Random isotopes in a harmonic checkerboard lattice: the zero-point energy

Atoms of mass 1 on the infinite checkerboard lattice (a square lattice with both diagonals in every second square) have one displacement x each. A site has 4 square bonds and 2 diagonal bonds. A bond costs ½K(x_i − x_j)², with K = 2 (square) and 1 (diagonal). Independently, with probability 1/2, each atom has its mass multiplied by 3.
Bound the quantum ground-state energy per atom, e, with ħ = 1.

Bounds and ranges, including those in percent, are rounded outwards (lower ends down, upper ends up). Gaps and other percentages come from the printed bounds.

Let ξ = 1 or 1/3 be the factor on an atom's inverse mass, so that ξ_k = ⟨ξᵏ⟩ = 2/3, 5/9, 14/27, 41/81, 122/243. With D the force-constant matrix in mass-weighted coordinates, e = ½ tr √D per atom. This is 1.528210 to 1.528239 if every ξ = 1, and 0.882312 to 0.882330 if every ξ = 1/3. It is jointly concave in the ξ's and, as a trace norm, jointly convex in their square roots. By Jensen's inequality, the uniform crystal with ξ = 2/3 gives e ≤ 1.24781, and that with ξ = 0.622 ≤ ⟨√ξ⟩² gives e ≥ 1.20525. The latter is also the energy of two pure domains, up to rounding, and in that form e ≥ 1/2 × 1.528210 + 1/2 × 0.882312 ≥ 1.20526.

At most μ₀ = 1 mode per atom can have ω > 0. The moments μ_k = tr Dᵏ per atom are sums over closed walks on the atoms. Staying has the weight 10/m, and stepping along a bond −K/m. Using one atom j times brings a factor ξ_j:
μ₁ = 10ξ₁ = 20/3
μ₂ = 100ξ₂ + 18ξ₁² = 572/9
μ₃ = 1000ξ₃ + 540ξ₁ξ₂ − 48ξ₁³ = 19016/27
μ₄ = 10000ξ₄ + 7200ξ₁ξ₃ + 3666ξ₂² − 1404ξ₁²ξ₂ + 160ξ₁⁴ = 225910/27
μ₅ = 100000ξ₅ + 90000ξ₁ξ₄ + 93300ξ₂ξ₃ − 11100ξ₁²ξ₃ − 11820ξ₁ξ₂² + 5120ξ₁³ξ₂ − 640ξ₁⁵ = 25082720/243

Now 2e sums ω over the modes, and μ_k sums ω²ᵏ. By Hölder's inequality, e ≤ ½√(μ₀μ₁) ≤ 1.2910 and e ≥ ½√(μ₁³/μ₂) ≥ 1.0795. Polynomials that are nonnegative for ω ≥ 0 and have no odd power beyond ω, summed over the modes, do better:
(ω − 1.5)²(ω − 3.5)²(ω² + 10ω + 30.25) = ω⁶ − 34.25ω⁴ + 576.4375ω² − 1312.5ω + 833.765625 ≥ 0, so 2625e ≤ 833.765625μ₀ + 576.4375μ₁ − 34.25μ₂ + μ₃, or e ≤ 1.2207.
ω(ω − 3)⁴(ω³ + 12ω² + 52.2ω + 86.4) = ω⁸ − 37.8ω⁶ + 567ω⁴ − 5103ω² + 6998.4ω ≥ 0, so 13996.8e ≥ 5103μ₁ − 567μ₂ + 37.8μ₃ − μ₄, or e ≥ 1.1602.

Such polynomials with n double roots need the moments up to μ_2n, and the best roots are Gauss nodes. The moments are exact, from an expansion in the fluctuations of ξ with the listed number of terms.
n | μ_2n/μ_(2n−1) | terms | e ≥ | e ≤ | gap/upper bound | seconds from n − 1 to n
2 | 11.9 | 410 | 1.177 | 1.219 | 3.4% | 0.003
3 | 12.6 | 3216 | 1.1957 | 1.2117 | 1.3% | 0.009
4 | 13.0 | 23145 | 1.2011 | 1.2092 | 0.67% | 0.04
5 | 13.3 | 160360 | 1.2039 | 1.2083 | 0.36% | 0.3
6 | 13.5 | 1073656 | 1.20509 | 1.20782 | 0.23% | 3
The moments haven't caught up with the lower bound from uniform crystals, and 1.20526 ≤ e ≤ 1.20782.

The random mixture lies at most 0.22% above two pure domains. At other probabilities, with n = 5 or the domains for the lower bound:
probability | μ₁ | μ₂ | e ≥ | e ≤ | excess over domains
0.1 | 28/3 | 24028/225 | 1.46362 (domains) | 1.46511 | at most 0.11%
0.25 | 25/3 | 1625/18 | 1.36673 (domains) | 1.36911 | at most 0.18%
0.75 | 5 | 227/6 | 1.04378 (domains) | 1.04635 | at most 0.25%
0.9 | 4 | 22.88 | 0.94690 (domains) | 0.94856 | at most 0.18%